The saturation field of a spin-½ Heisenberg strip with four sites, one square and two pentagons per cell

Each cell n ∈ ℤ has spins aₙ, bₙ, cₙ and dₙ of length ½ (ħ = 1), and

H = H₀ − h Sᶻ_total, with H₀ = Σₙ [0.5 (aₙ·bₙ + aₙ·aₙ₊₁ + bₙ·bₙ₊₁ + bₙ·cₙ + dₙ·aₙ₊₁) + cₙ·dₙ].

Bracket h_sat, the least h at which the polarized state is a ground state.

Upper bounds are rounded up.

The polarized state has ⟨H₀⟩ = 5 × 0.5 × 1/4 + 1/4 = 0.875 per cell. A magnon (one spin lowered by a step) of momentum k costs an eigenvalue of h + T, where the Hermitian matrix T has

T_aa = −1 + 0.5 cos k, T_bb = −1 + 0.5 cos k, T_cc = −0.75, T_dd = −0.75, T_ab = 0.25, T_ac = 0, T_ad = 0.25 e^(−ik), T_bc = 0.25, T_bd = 0, T_cd = 0.5.

With u = cos k, det(h + T) = h⁴ + uh³ − 3.5h³ + 0.25u²h² − 2.5uh² + 4.125h² − 0.375u²h + 1.75uh − 1.8125h + (5/64)u² − (9/32)u + 13/64. This is h(h − 0.5)(h² − 2h + 0.875) at k = 0 and (h − 1)(h − 1.5)(h² − 2h + 0.375) at k = π. Over all k, the largest root in h occurs at k = π. Below it a magnon lowers the energy, so h_sat ≥ h₁ = (4 + √10)/4 ≈ 1.790569.

For each spin let ν = ½ − Sᶻ and β = S⁺. Then, summing the quadratic form over sites, H = const + β†(h + T)β + V, with

V = Σₙ [0.5 [ν(aₙ)ν(bₙ) + ν(aₙ)ν(aₙ₊₁) + ν(bₙ)ν(bₙ₊₁) + ν(bₙ)ν(cₙ) + ν(dₙ)ν(aₙ₊₁)] + ν(cₙ)ν(dₙ)].

Every part is nonnegative at h₁, so h_sat = h₁ exactly.

For comparison, H is the sum of the translates of

K = (1/4) (a₁·b₁ + a₂·b₂) + (1/2) (a₁·a₂ + b₁·b₂ + b₁·c₁ + d₁·a₂) + c₁·d₁ − h[(1/2) (aᶻ₁ + aᶻ₂ + bᶻ₁ + bᶻ₂) + cᶻ₁ + dᶻ₁],

whose polarized state lies below all its states with 1, 2, 3 and 4 magnons beyond h ≈ 1.8431, 1.637, 1.242 and 0.816 respectively (no larger number needs more than the highest of these), so h_sat ≤ 1.844. Adding to K the best terms that cancel between translates gives 1.79057.

With coupling g on cₙ·dₙ, the cluster a₁…d₂ confirms each h₁ as h_sat to 0.00001:

g | h₁ | reached at
−1 | (4 + √10)/4 ≈ 1.7906 | k = π
0.25 | (4 + √10)/4 ≈ 1.7906 | k = π
0.5 | (4 + √10)/4 ≈ 1.7906 | k = π
1.5 | 1.8624 | k ≈ 0.837π
2 | (7 + √5)/4 ≈ 2.3090 | k = π
3 | (9 + √17)/4 ≈ 3.2808 | k = π